Free energy of the spin-½ XXZ model on the bow-tie lattice at T = 5

The infinite bow-tie lattice has sites A and B in each cell (x,y). The bonds are A–A(1,0), A–B, A–B(−1,0), A–B(0,−1), A–B(−1,−1) and their translates, where a bare letter means cell 0. Each site has Pauli matrices X, Y, Z, and H is the sum of XᵢXⱼ + YᵢYⱼ − 2 ZᵢZⱼ over bonds. Bound f = −T ln tr e^(−H/T) per site.

Bounds are rounded outwards (lower ones down, upper ones up). Gaps and their scale Δ come from the printed numbers, and Δ is rounded up.

Cover the lattice with copies of a tile of N sites. The product of their Gibbs states gives Nf ≤ −T ln tr e^(−H_tile/T) + ⟨cut bonds⟩ (Gibbs–Bogoliubov). For a lower bound, put bonds related by H's symmetries in one class, and divide each coupling in the tile by the share of its class that the tiles keep. H is then the mean of that tiling's symmetric images, and as f is concave in H, Nf is at least the scaled tile's free energy.

The tile 1 = A, 2 = B has these levels, with Sᶻ = ΣZᵢ/2.
Sᶻ = 0: on ↑↓, ↓↑, [2, 2; 2, 2] gives 0, 4
Sᶻ = ±1: −2
The trace is 2e^(2/5) + 1 + e^(−4/5) ≈ 4.433, and the cut bonds average zero, so f ≤ −3.7226. It lacks a class of bond, and so gives no lower bound.

The tile 1 = B(0,−1), 2 = A, 3 = B, 4 = A(1,0), repeated by (2,0) and (1,1), has these levels.
Sᶻ = 0: on ↑↑↓↓, ↑↓↑↓, ↑↓↓↑, ↓↑↑↓, ↓↑↓↑, ↓↓↑↑, [2, 2, 2, 0, 2, 0; 2, 6, 2, 2, 0, 2; 2, 2, 2, 0, 2, 0; 0, 2, 0, 2, 2, 2; 2, 0, 2, 2, 6, 2; 0, 2, 0, 2, 2, 2] gives 5 − √33, 0 (×2), 4, 6, 5 + √33
Sᶻ = ±1: on ↑↑↑↓, ↑↑↓↑, ↑↓↑↑, ↓↑↑↑, [2, 2, 2, 2; 2, −2, 2, 0; 2, 2, 2, 2; 2, 0, 2, −2] gives −4, −2, 0, 6
Sᶻ = ±2: −10
The trace is 2e^(2) + 2e^(4/5) + 2e^(2/5) + e^(0.15) + 4 + … ≈ 28.843, so f ≤ −4.2023. Scaling 1–2, 2–3, 1–4, 2–4, 3–4 by 2 makes the trace 2e^(4) + 2e^(8/5) + 2e^(4/5) + e^(0.30) + 4 + … ≈ 129.39, so f ≥ −6.0786.

These are the bounds from the most compact tiles found, with times that leave out that search.
N | bonds kept | f ≥ | f ≤ | time
2 | 1 of 5 | – | −3.7226 | <0.01 s
4 | 5 of 10 | −6.0786 | −4.2023 | 0.02 s
6 | 8 of 15 | −5.8958 | −4.2313 | 0.02 s
8 | 12 of 20 | −5.7630 | −4.3384 | 0.04 s
10 | 16 of 25 | −5.6745 | −4.3978 | 0.2 s
12 | 20 of 30 | −5.6228 | −4.4460 | 2 s

Now order the sites by y, then x, then letter. Give each a shield, a few earlier sites, and let h be its bonds to earlier sites. By strong subadditivity, f is at least the mean over sites of ⟨h⟩ − T[S(site and shield) − S(shield)]. Each term alone is at least −T ln λmax(R), where R is e^(−h/T) traced over the site.
A has the earlier neighbours B(−1,0), A(−1,0), B(0,−1), B(−1,−1), and R has eigenvalues 2.000 (×2), 2.256 (×3), 2.773 (×6), 2.806, 3.372 (×2), 5.336 (×2). Its shield then grows by B(1,−1).
B has the earlier neighbour A, and R = 2.216. Its shield then grows by B(−1,0), B(1,−1), B(0,−1), B(2,−1).
So −(5/2) ln(5.336 × 2.216) gives f ≥ −6.18. The Markov entropy decomposition instead minimizes that mean over density matrices that agree wherever their images under H's symmetries overlap, with shields grown to k sites. Its gap to the best tiling's f ≤ −4.4460 is given relative to Δ = 1.83, the most that the best lower bound lets f lie below −T ln 2.
k | unknown averages | f ≥ | gap/Δ | time
1 | 63 | −5.5854 | 62% | 0.2 s
2 | 63 | −5.4468 | 55% | 0.2 s
3 | 76 | −5.4387 | 54% | 0.2 s
4 | 96 | −5.3438 | 49% | 0.3 s
5 | 449 | −5.2909 | 46% | 2 s

These are some uncertified averages in the density matrices that attain those bounds.
average | k = 1 | k = 2 | k = 5
⟨XX⟩ on A, A(1,0) | −0.042 | −0.022 | −0.017
⟨ZZ⟩ on A, A(1,0) | 0.669 | 0.757 | 0.820
⟨XX⟩ on A, B | −0.040 | −0.045 | −0.034
⟨ZZ⟩ on A, B | 0.739 | 0.706 | 0.739
⟨ZZ⟩ on B(−1,0), B(0,−1) | 0.919 | 0.675 | 0.634
⟨ZZ⟩ on B(−1,0), B(−1,−1) | 0.926 | 0.837 | 0.621
⟨ZZ⟩ on A(−1,0), B(0,−1) | 0.778 | 0.855 | 0.763
⟨ZZ⟩ on B(0,−1), B(−1,−1) | 0.919 | 0.600 | 0.640

With translations as the only lattice symmetry, k = 4 gives −5.3694. For comparison, the high-temperature series −T ln 2 − (15/2)T⁻¹ − T⁻² + (69/4)T⁻³ is no bound. It is set beside the bounds on f here.
T | k = 4 ≥ | tiles ≤ | series
20 | −14.294 | −14.112 | −14.238
10 | −7.821 | −7.427 | −7.674
5 | −5.344 | −4.446 | −4.868
5/2 | −5.006 | −3.544 | −3.789
5/4 | −5.001 | −3.406 | 1.326